The ground-state spin of Cr₁₁ as a ring of 11 with third-neighbour bonds

All 11 sites are Cr³⁺ (s = 3/2). H = Σ J Sᵢ·Sⱼ over 22 bonds (model values, cm⁻¹):
J = 20 on 1–4, 1–9, 2–5, 2–10, 3–6, 3–11, 4–7, 5–8, 6–9, 7–10, 8–11
J = 8 on 1–2, 1–11, 2–3, 3–4, 4–5, 5–6, 6–7, 7–8, 8–9, 9–10, 10–11
Without diagonalizing, which total spin from 1/2 to 33/2 has the least energy E(S)? M is the total Sᶻ.

Bounds are rounded outwards (lower ones down, upper ones up). Differences and the percentage come from the printed bounds.

Lieb–Mattis fails on the loop 1–2–3–6–9–1, with its 5 antiferromagnetic bonds. A best collinear state turns 2, 4, 6, 8, 10 down and frustrates 1–9, 1–11, 2–10, 3–11, for an energy −693 + 2×153 = −387 and |M| = 3/2.

S(A) sums the spins on the sites A, and a ⊗ b → c gives the sizes of two spins and of their sum. In a coupled state Sᵢ acts as gᵢS(A) (projection theorem), with g = 1 at first. Joining A to B adds the energy K times the product S(A)·S(B), where K = Σ J gᵢgⱼ over the bonds between them:
  Align S(1,3,5) to 9/2: g = 1/3.
  Align S(4,6,8) to 9/2: g = 1/3.
  Align S(9,11) to 3: g = 1/2.
  S(4,6,8) with S₇, 9/2 ⊗ 3/2 → 3: product (12 − 24.75 − 3.75)/2 = −8.25, K = 20×(1/3) + 2×8×(1/3) = 12, energy −99; g scales by (24.75 − 8.25)/12 = 11/8 and −3/8.
  S(1,3,5) with S₂, 9/2 ⊗ 3/2 → 3: product (12 − 24.75 − 3.75)/2 = −8.25, K = 2×8×(1/3) + 20×(1/3) = 12, energy −99; g scales by (24.75 − 8.25)/12 = 11/8 and −3/8.
  S(1,2,3,5) with S(4,6,7,8), 3 ⊗ 3 → 2: product (6 − 12 − 12)/2 = −9, K = 3×20×(11/24)×(11/24) + 3×8×(11/24)×(11/24) = 847/48, energy −158.8125; g scales by 1/2 and 1/2.
  S(1…8) with S₁₀, 2 ⊗ 3/2 → 7/2: product (15.75 − 6 − 3.75)/2 = 3, K = 2×20×(−3/16) = −7.5, energy −22.5; g scales by (6 + 3)/15.75 = 4/7 and 3/7.
  S(1…8,10) with S(9,11), 7/2 ⊗ 3 → 1/2: product (0.75 − 15.75 − 12)/2 = −13.5, K = 4×20×(11/84)×(1/2) + 2×8×(11/84)×(1/2) + 2×8×(3/7)×(1/2) = 68/7, energy −918/7.
So min E ≤ −2×99 − 158.8125 − 22.5 − 918/7 < −510.45, with S = 1/2. A matrix-product state certifies E(1/2) ≤ −627.79. Any sector with a lower bound above that is out.

Split H − 96M into solvable pieces and their symmetry images, whose minima add up to a lower bound. M′ is a piece's own M:
  12 S₁·S₄ − 24M′ is least at 3/2 ⊗ 3/2 → 1: 12×(−2.75) − 24×1 = −57; likewise S₁·S₉, S₂·S₅, S₂·S₁₀, S₃·S₆, S₃·S₁₁, S₄·S₇, S₅·S₈, S₆·S₉, S₇·S₁₀ and S₈·S₁₁
  4 S(1,3)·S(4,11) − 12M′ is least at 3 ⊗ 3 → 2: 4×(−9) − 12×2 = −60 [11 images]
Bonds in several pieces get their full J: 2×4 = 8 on 1–2; 12 + 2×4 = 20 on 1–4 (and bonds equivalent by symmetry). The pieces' fields total 2×24 + 4×12 = 96 on every site. The sum is −11×57 − 11×60 = −1287, so at M = S, E(S) ≥ −1287 + 96S. That reaches −627.79 at S ≈ 6.87, and excludes S ≥ 15/2.

A moment bound minimizes ⟨H⟩ requiring only ⟨O†O⟩ ≥ 0 for spin polynomials O of a given degree (at degree 3, scalars and vectors on connected sites), and that S² acts as S(S+1) in the moments used. Optimality adds two facts about a sector's lowest state: ⟨[H, Sᵢ·Sⱼ×Sₖ]⟩ = 0, and ⟨[O, [H, O]]⟩ ≥ 0 for O = Σ c Sᵢ·Sⱼ. Certified bounds on E(S) (costs are for S = 1/2), with a dash where one wasn't run:
S | multiplets | degree 1 (5 moments, <0.1 s) ≥ | degree 2 (95, <0.1 s) ≥ | + optimality (95, 0.1 s) ≥ | + degree 3 (843, 2 s) ≥ | trial ≤
1/2 | 29,150 | −853.57 | −647.25 | −644.07 | −631.04 | −627.79
3/2 | 52,844 | −840.27 | −634.51 | −631.19 | −618.21 | −611.90
5/2 | 67,232 | −818.10 | −612.65 | – | – | –
7/2 | 71,060 | −787.06 | −581.68 | – | – | –
9/2 | 65,680 | −747.16 | −541.39 | – | – | –
11/2 | 54,220 | −698.39 | −491.41 | – | – | –
13/2 | 40,348 | −640.74 | −431.57 | – | – | –
The spins not listed are already excluded.

Degree 1 removes none; degree 2 removes S = 5/2 to 13/2; optimality removes none; degree 3 removes S = 3/2. E(1/2) is enclosed to 3.25 cm⁻¹ (0.52% of 627.79). So the ground state has S = 1/2, and not the collinear 3/2. The lowest level of another spin lies between −618.21 + 627.79 = 9.58 and −611.9 + 631.04 = 19.14 cm⁻¹ higher.

Uncertified, symmetrized ⟨Sᵢ·Sⱼ⟩ at S = 1/2 in the last relaxation (trial state in brackets), for one bond of each symmetry class: −2.06 (−2.16) on 1–2, −2.04 (−1.99) on 1–4.